A lower bound worked in full for CH₃SiH₂, (3e, 3o)

The model geometry is Cs, with these bond lengths in Å: Si–C 1.89; C–H1 1.10; C–H2, C–H3 1.10; Si–H4, Si–H5 1.50. Angles: H1–C–Si 111°, H2–C–Si 111°, H4–Si–C 112°. Dihedrals: H1–C–Si–H4 61°, H2–C–Si–H4 −179°, H3–C–Si–H4 −59°. H is the Coulomb Hamiltonian of 3 electrons in the 3 natural orbitals of a ²A′ CASSCF/cc-pVDZ solution, with 11 inner orbitals (8 a′, 3 a″) kept full.

Orbitals (Cs labels; main atomic weights):
1 (a′): σ(C–H1); C 2p 46%, H1 1s 43%
2 (a′): on Si; Si 3p 76%, Si 3s 16%
3 (a′): σ*(C–H1); H1 1s 53%, C 2p 31%

With E_pq = Σ_σ a†_pσ a_qσ, and leaving out the constant energy of the nuclei and inner orbitals, H = Σ h_pq E_pq + ½ Σ (pq|rs)(E_pq E_rs − δ_qr E_ps). The integrals below, rounded to whole millihartrees (mEh), define this finite model, whose lower bounds say nothing about the continuum. Those not related to them by permutation symmetry are zero.
h₁₁ = −1478, h₂₂ = −730, h₃₃ = −624, h₁₂ = 22, h₁₃ = −23, h₂₃ = −36
(11|11) = 655, (22|22) = 415, (33|33) = 702, (11|22) = 206, (11|33) = 651, (22|33) = 203
(12|12) = 10, (13|13) = 163, (23|23) = 5
(11|12) = −46, (11|23) = 23, (12|13) = 10, (12|22) = 23, (12|23) = −4, (12|33) = −47, (13|22) = 21, (13|23) = −20, (13|33) = −10, (22|23) = −13, (23|33) = 26

Enclose its lowest doublet energy E by a trial state and a certificate short enough to check.

Energy bounds are rounded outwards (lower ones down, upper ones up), and floors on eigenvalues and the certificate's constant are rounded down. Gaps come from the printed energies.

The determinant Φ with occupations |210⟩ has E₀ = 2h₁₁ + h₂₂ + (11|11) + 2(11|22) − (12|12) = −2629. These orthogonal functions have its spin:
E₃₁²Φ/2, with coupling to Φ (13|13) = 163, lies −2h₁₁ + 2h₃₃ − (11|11) + (33|33) − 2(11|22) + 2(22|33) + (12|12) − (23|23) = 1754 above it
E₃₁E₃₂Φ, with coupling to Φ (13|23) = −20, lies −h₁₁ − h₂₂ + 2h₃₃ − (11|11) + (33|33) − 2(11|22) + 2(11|33) + (12|12) − (13|13) = 1744 above it
On Φ and these, H − E₀ has the lower triangle [0; 163, 1754; −20, 52, 1744]. The coefficients 1, −0.09, 0.01 give E ≤ −2629 − 15.4518/1.0082 ≤ −2644.32. Full CI, which is numerically exact, gives E ≤ −2644.508, so the correlation energy E₀ − E is 15.508 mEh.

On 3 electrons, H is a sum over pairs of K = (h + h′)/2 + v, where h and h′ act on the pair's two electrons and v is their repulsion. A doublet has on average 1.5 singlet and 1.5 triplet pairs. Each costs at least K's lowest eigenvalue for its spin (the D condition). The normalized pair 11 has 2×(−1478)/2 + 655 = −823.0, and 12 has (−1478 − 730)/2 + 206 ± 10. Here are K's blocks, as rounded lower triangles, each with a floor on its eigenvalues that was proved by exact elimination.
Singlet 11, 12, 13, 22, 23, 33: [−823.0; −49.5, −888.0; −16.3, 15.0, −237.0; 10.0, 48.1, −5.7, −315.0; 14.1, 5.5, −56.0, −43.8, −469.0; 163.0, −28.3, −30.4, 5.0, 11.3, 78.0] ≥ −922.2
Triplet 12, 13, 23: [−908.0; −5.0, −563.0; −13.5, −16.0, −479.0] ≥ −908.6
So E ≥ −1.5×922.2 − 1.5×908.6 = −2746.2, a gap of 656% of the correlation energy.

Holes give the Q condition. The full shell has the Fock elements F₁₁ = −1478 + 655 + 2×206 − 10 + 2×651 − 163 = 718, F₂₂ = −730 + 415 + 2×206 − 10 + 2×203 − 5 = 488, F₃₃ = −624 + 702 + 2×651 − 163 + 2×203 − 5 = 1618, F₁₂ = −75, F₁₃ = 13 and F₂₃ = 13, and the energy tr(h + F) = −8. Its 3 holes have −F for h and the same repulsion, and form 1.5 singlet and 1.5 triplet pairs.
Singlet 11, 12, 13, 22, 23, 33: [−63.0; −12.0, −387.0; −9.2, 26.5, −354.0; 10.0, 85.6, −5.7, −73.0; 14.1, 10.5, −29.5, −27.6, −845.0; 163.0, −28.3, −23.3, 5.0, 27.6, −916.0] ≥ −953.6
Triplet 12, 13, 23: [−407.0; 6.5, −680.0; −18.5, 10.5, −855.0] ≥ −856.5
So E ≥ −8 − 1.5×953.6 − 1.5×856.5 ≥ −2723.2, a gap of 507%.

Subtracting squares first does better. Let γ_pq = ⟨E_pq⟩ and Γ_pq,rs = Σ_στ ⟨a†_pσ a†_qτ a_sτ a_rσ⟩ = Γ_qp,sr = Γ_rs,pq in a real state, so that ⟨H⟩ = Σ h_pq γ_pq + ½ Σ (pr|qs) Γ_pq,rs. ‖B‖² is ⟨B†B⟩ summed over any spin components, P†_pq = a†_p↑a†_q↓ + a†_q↑a†_p↓ (one term if p = q), and σ_pq = a†_p σ a_q with Pauli's matrices.
s₁ = ‖P†₁₁ + 0.1P†₃₃ − 0.09P†₁₂ + 0.01P†₂₃‖² = 1.0264 − 1.0081γ₁₁ − 0.0082γ₂₂ − 0.0101γ₃₃ + 0.18γ₁₂ + 0.0018γ₁₃ − 0.002γ₂₃ + 0.5Γ₁₁,₁₁ + 0.0081Γ₁₂,₁₂ + 0.0081Γ₁₂,₂₁ + 0.0001Γ₂₃,₂₃ + 0.0001Γ₂₃,₃₂ + 0.005Γ₃₃,₃₃ − 0.18Γ₁₁,₁₂ + 0.02Γ₁₁,₂₃ + 0.1Γ₁₁,₃₃ − 0.0018Γ₁₂,₂₃ − 0.0018Γ₁₂,₃₂ − 0.018Γ₁₂,₃₃ + 0.002Γ₂₃,₃₃
s₂ = ‖σ₁₁ + 0.16σ₁₃ − 0.02σ₃₁‖² = 3.0012γ₁₁ + 0.0768γ₃₃ + 0.96γ₁₃ − 3Γ₁₁,₁₁ − 0.052Γ₁₃,₁₃ − 0.026Γ₁₃,₃₁ − 0.84Γ₁₁,₁₃ + 0.0192Γ₁₁,₃₃
s₃ = ‖σ₁₃ − 0.09σ₃₁ + 0.02σ₂₂‖² = 0.0243γ₁₁ + 0.0012γ₂₂ + 3γ₃₃ − 2.0162Γ₁₃,₁₃ − 1.0081Γ₁₃,₃₁ − 0.0012Γ₂₂,₂₂ + 0.54Γ₁₁,₃₃ − 0.0728Γ₁₂,₂₃ − 0.0364Γ₁₂,₃₂
s₄ = ‖P†₁₂ + 0.09P†₁₁ − 0.03P†₂₃ − 0.02P†₃₃‖² = 2.0103 − 1.0081γ₁₁ − 1.0009γ₂₂ − 0.0013γ₃₃ − 0.18γ₁₂ + 0.06γ₁₃ − 0.0012γ₂₃ + 0.00405Γ₁₁,₁₁ + Γ₁₂,₁₂ + Γ₁₂,₂₁ + 0.0009Γ₂₃,₂₃ + 0.0009Γ₂₃,₃₂ + 0.0002Γ₃₃,₃₃ + 0.18Γ₁₁,₁₂ − 0.0054Γ₁₁,₂₃ − 0.0018Γ₁₁,₃₃ − 0.06Γ₁₂,₂₃ − 0.06Γ₁₂,₃₂ − 0.04Γ₁₂,₃₃ + 0.0012Γ₂₃,₃₃
s₅ = ‖P†₁₃ + 0.06P†₁₂‖² = 2.0072 − 1.0036γ₁₁ − 0.0036γ₂₂ − γ₃₃ − 0.12γ₂₃ + 0.0036Γ₁₂,₁₂ + 0.0036Γ₁₂,₂₁ + Γ₁₃,₁₃ + Γ₁₃,₃₁ + 0.12Γ₁₂,₁₃ + 0.12Γ₁₂,₃₁
s₆ = ‖P†₂₂ + 0.26P†₁₁‖² = 1.0676 − 0.0676γ₁₁ − γ₂₂ + 0.0338Γ₁₁,₁₁ + 0.5Γ₂₂,₂₂ + 0.26Γ₁₁,₂₂

In ⟨H⟩ − 765s₁ − 48.4s₂ − 68.2s₃ − 14s₄ − 175.5s₅ − 46.6s₆, these coefficients change:
constant: −1.0264×765 − 2.0103×14 − 2.0072×175.5 − 1.0676×46.6 ≥ −1215.36
γ₁₁: −1478 + 1.0081×765 − 3.0012×48.4 − 0.0243×68.2 + 1.0081×14 + 1.0036×175.5 + 0.0676×46.6 ≈ −660.32
γ₂₂: −730 + 0.0082×765 − 0.0012×68.2 + 1.0009×14 + 0.0036×175.5 + 46.6 ≈ −662.56
γ₃₃: −624 + 0.0101×765 − 0.0768×48.4 − 3×68.2 + 0.0013×14 + 175.5 ≈ −649.07
γ₁₂: 44 − 0.18×765 + 0.18×14 = −91.18
γ₁₃: −46 − 0.0018×765 − 0.96×48.4 − 0.06×14 ≈ −94.68
γ₂₃: −72 + 0.002×765 + 0.0012×14 + 0.12×175.5 ≈ −49.39
Γ₁₁,₁₁: 327.5 − 0.5×765 + 3×48.4 − 0.00405×14 − 0.0338×46.6 ≈ 88.57
Γ₁₂,₁₂: 206 − 0.0081×765 − 14 − 0.0036×175.5 ≈ 185.17
Γ₁₂,₂₁: 10 − 0.0081×765 − 14 − 0.0036×175.5 ≈ −10.83
Γ₁₃,₁₃: 651 + 0.052×48.4 + 2.0162×68.2 − 175.5 ≈ 615.52
Γ₁₃,₃₁: 163 + 0.026×48.4 + 1.0081×68.2 − 175.5 ≈ 57.51
Γ₂₂,₂₂: 207.5 + 0.0012×68.2 − 0.5×46.6 ≈ 184.28
Γ₂₃,₂₃: 203 − 0.0001×765 − 0.0009×14 ≈ 202.91
Γ₂₃,₃₂: 5 − 0.0001×765 − 0.0009×14 ≈ 4.91
Γ₃₃,₃₃: 351 − 0.005×765 − 0.0002×14 ≈ 347.17
Γ₁₁,₁₂: −92 + 0.18×765 − 0.18×14 = 43.18
Γ₁₁,₁₃: 0.84×48.4 ≈ 40.66
Γ₁₁,₂₂: 10 − 0.26×46.6 ≈ −2.12
Γ₁₁,₂₃: 20 − 0.02×765 + 0.0054×14 ≈ 4.78
Γ₁₁,₃₃: 163 − 0.1×765 − 0.0192×48.4 − 0.54×68.2 + 0.0018×14 ≈ 48.77
Γ₁₂,₁₃: 46 − 0.12×175.5 = 24.94
Γ₁₂,₂₃: −8 + 0.0018×765 + 0.0728×68.2 + 0.06×14 ≈ −0.82
Γ₁₂,₃₁: 20 − 0.12×175.5 = −1.06
Γ₁₂,₃₂: 42 + 0.0018×765 + 0.0364×68.2 + 0.06×14 ≈ 46.7
Γ₁₂,₃₃: −40 + 0.018×765 + 0.04×14 = −25.67
Γ₂₃,₃₃: 52 − 0.002×765 − 0.0012×14 ≈ 50.45
Sharing each, unrounded, among its equal moments gives new integrals, and a new K.
Singlet 11, 12, 13, 22, 23, 33: [−483.19; −1.70, −487.10; −4.73, −0.41, 18.33; −2.12, 0.29, −5.66, −294.00; 3.38, −0.73, −89.80, −35.85, −448.00; 48.77, −18.15, −47.62, 5.00, 18.21, 45.27] ≥ −487.77
Triplet 12, 13, 23: [−465.44; 0.65, −96.69; −0.09, −49.80, −457.82] ≥ −465.45
So E ≥ −1215.36 − 1.5×487.77 − 1.5×465.45 = −2645.19, a gap of 4.4%, and with the short trial state −2645.19 ≤ E ≤ −2644.32.

What each square buys, with the weights optimized afresh each time:
square | E ≥ with those up to it | E ≥ with all but it
s₁ | −2706.5 | −2716.8
s₂ | −2648.9 | −2663.0
s₃ | −2647.2 | −2647.0
s₄ | −2646.3 | −2645.6
s₅ | −2645.8 | −2646.2
s₆ | −2645.2 | −2645.8

A semidefinite program over all squares of aa, a†a† and a†a (DQG) certifies −2644.524 (a gap of 0.10%, in 0.02 s). Adding T1 and T2′, the sums of two squares of cubic operators whose three-electron terms cancel, gives −2644.509 (exact but for rounding).